Laser alignment of succinimide at 50 GW/cm²

Treat succinimide (SMILES O=C1CCC(=O)N1) as a rigid rotor with polarizabilities 11.51, 9.01 and 6.16 Å³ along its principal axes of inertia a, b and c (B3LYP/def2-SVPD), in a linearly polarized, nonresonant laser. With no angular momentum about the polarization, a state is a function of the polarization's direction n = (x, y, z) in that frame. In GHz, with L = −i n×∇ on the unit sphere, rounded rotational constants, a coupling of 0.3163 per Å³·GW/cm² and an isotropic shift dropped,

H = 5.9 L_x² + 2.25 L_y² + 1.66 L_z² − 84.6x² − 45.1y².

Ignoring nuclear spin, bound the ground level E, the distance δ to the lowest level that is odd under n → −n, and the alignment ⟨x²⟩. All claims are about this model, not about experiment.

Bounds, including derived ones, are rounded outwards (lower ones down, upper ones up). Percentages come from the printed numbers.

Write X = x², Y = y² and Z = z², so that X + Y + Z = 1. Since ‖(iL_x − w·yz)ψ‖² ≥ 0, L_x² ≥ w(Z − Y) − w²YZ for any real w, and cyclically for the other axes. The choices w = (−1.02, 5.45, −4.43) give

5.9 L_x² ≥ −6.018(Z − Y) − 6.13836YZ,
2.25 L_y² ≥ 12.2625(X − Z) − 66.830625ZX,
1.66 L_z² ≥ −7.3538(Y − X) − 32.577334XY,

so H ≥ U ≈ −64.984X − 46.436Y − 18.281Z − 6.138YZ − 66.831ZX − 32.577XY. A quadratic on a triangle is lowest at a corner, or at a stationary point of an edge or of the inside. The corners give −64.984, −46.436 and −18.281, and the stationary points −66.499 at (0.849, 0, 0.151) and −66.494 at (0.785, 0.215, 0). Hence E ≥ −66.50, where the potential alone gives −84.6.

The table shows what each square is worth, with the other w's optimized again. If the w's add to zero, U is the local energy of the exponential of a quadratic form, as in Barta's method. Slack is the distance to the best upper bound below, −64.77240039, relative to the zero-point energy 19.8.

choice | bound | slack
all three free | −66.50 | 8.7%
sum zero: (−1.02, 5.45, −4.43) | −66.50 | 8.7%
without 5.9 L_x² | −66.69 | 9.7%
without 2.25 L_y² | −74.9 | 51%
without 1.66 L_z² | −70.61 | 29%

Here the third free parameter gains almost nothing over Barta's form.

From above, |x|⁴ has ⟨x²⟩ = 9/11 and energy 3.91·16/7 − 84.6·9/11 − 45.1/11, so E ≤ −64.38, too high by 2.0% of the zero-point energy. To converge, keep the spherical harmonics of one parity up to degree J (Ritz's upper bound), and among the rest replace the potential by −84.6. That lowers H and leaves only degree J + 2 coupled, while higher degrees lie above 1.66(J + 4)(J + 5) − 84.6.

J (even, odd) | E | odd level | δ | time
0, 1 | [−83, −43] | [−76, −55] | [−33, 28] | 9 ms
2, 3 | [−68.4, −61.8] | [−65.4, −63.9] | [−3.6, 4.5] | 10 ms
4, 5 | [−64.86, −64.61] | [−64.755, −64.719] | [−0.15, 0.15] | 10 ms
6, 7 | [−64.7733, −64.7692] | [−64.74498, −64.74459] | [0.0242, 0.0288] | 20 ms
8, 9 | [−64.772405, −64.772375] | [−64.7449136, −64.7449115] | [0.027461, 0.027494] | 30 ms
10, 11 | [−64.77240052, −64.77240039] | [−64.744913310, −64.744913301] | [0.0274870, 0.0274873] | 40 ms

This passes the three squares at J = 4. Without the laser δ would be 3.91, so it is now 0.0070 of that. E is concave in the coefficient 84.6 of −x², with slope −⟨x²⟩. It is at least −64.1209 at 83.8 and −65.4252 at 85.4, and at most −64.7724 midway. So (−64.1209 + 64.7724)/0.8 ≤ ⟨x²⟩ ≤ (−64.7724 + 65.4252)/0.8, and the a axis of succinimide has 0.8143 ≤ ⟨x²⟩ ≤ 0.8160. The last Ritz state has means (0.815, 0.101, 0.084) for (X, Y, Z), uncertified.

Gaps and ratios use the printed bounds unless stated. Intermediate decimals and uncertified values are each rounded from full precision.